A one-dimensional cluster ABC with contact forces

The real line holds one particle A of mass 3, one particle B of mass 3 and one particle C of mass 1. H = Σpᵢ²/2mᵢ + Σgᵢⱼδ(xᵢ − xⱼ) over three pairs (ħ = 1), where g(AB) = −2, g(AC) = 1 and g(BC) = −4. Is ABC stable, and where is the bottom E of its spectrum?

Decimal bounds, including those on the margin of stability, are rounded outwards (lower ones down, upper ones up). Percentages come from the printed bounds.

A pair of reduced mass μ has the cusp exp(−κ|x|), with κ = −μg: κ(AB) = 2 × 3/2 = 3, κ(AC) = −1 × 3/4 = −3/4 and κ(BC) = 4 × 3/4 = 3. So AB is bound at −½ × 3 × 2 = −3 and BC is bound at −½ × 3 × 4 = −6.

Hall–Post: the internal kinetic energy is the sum of the pairs' relative ones with weights (mᵢ + mⱼ)/7, and each weight divides that pair's energy. Dropping the AC repulsion leaves E ≥ −3/(6/7) − 6/(4/7) = −14.

Barta: E is at least the least Hψ/ψ of any positive ψ. The product ψ of the three cusps cancels every δ, and decays in each gap at the rate a = Σκ of the pairs spanning it. With vᵢ = −∂ᵢ ln ψ/mᵢ, the three orderings up to reflection have
ordering | a | v | Hψ/ψ = −Σ½mv² | probability
ABC | 9/4, 9/4 | −3/4, 0, 9/4 | −27/32 − 81/32 = −27/8 | 4/7
ACB | 9/4, 6 | −3/4, −15/4, 2 | −27/32 − 225/32 − 6 = −111/8 | 3/14
BAC | 6, 9/4 | −2, 5/4, 9/4 | −6 − 75/32 − 81/32 = −87/8 | 3/14
The least value, in ACB, proves E ≥ −111/8 = −13.8750. The probabilities go as 1/Πa, and averaging gives E ≤ −405/56 ≤ −7.2321.

The v need not be a gradient. Squaring ∂ᵢ + mᵢvᵢ proves E ≥ −max Σ½mv² whenever the separation speeds of two neighbours, before and after their exchange, add up to at least −2g: 4 for AB, −2 for AC and 8 for BC. The optimum rounds to this, with v reversed and negated in mirror images.
ordering | v | Σ½mv²
ABC | −1.13, −0.04, 3.5 | 8.04275
ACB | −0.46, −3, 1.46 | 8.0148
BAC | −1.74, 1.17, 1.71 | 8.0568
In ABC, for instance, AB has 1.09 + 2.91 = 4 with BAC and BC has 3.54 + 4.46 = 8 with ACB. Hence E ≥ −8.0568.

For an upper bound, let the rate in a gap depend freely on the two groups that it separates: a = 2.6 for A–BC, 5.4 for B–AC and 2.8 for C–AB.
ordering | probability | v | Σ½mv² | contacts Σga
ABC | 0.5000 | −13/15, −1/15, 2.8 | 5.053 | −5.2 − 11.2 = −16.4
ACB | 0.2593 | −13/15, −2.8, 1.8 | 9.907 | 2.6 − 21.6 = −19
BAC | 0.2407 | −1.8, 13/15, 2.8 | 9.907 | −10.8 + 2.8 = −8
The unrounded entries give E ≤ −7.5718, and sums of 3, 8 and 24 such functions give −7.6342, −7.7040 and −7.7155 (0.65 s).

Against E ≤ −7.7155, relative gaps are 81% for Hall–Post, 80% for Barta and 4.2% for the unrounded v, whose bound is −8.0374 (7 ms). Dropping the AC repulsion lowers that to −9.269. Uncertified, the optimum's multipliers (and the trial state) give probability 0.409 (0.472) to ABC, 0.326 (0.276) to ACB and 0.265 (0.252) to BAC, while ⟨δ⟩ is 2.77 (2.64) for AB, 0.91 (1.22) for AC and 2.86 (2.84) for BC.

Thresholds are −6 for A + BC, −3 for C + AB and 0 for B + AC. So ABC is stable, by at least 1.7155 and at most 2.0374, against A + BC.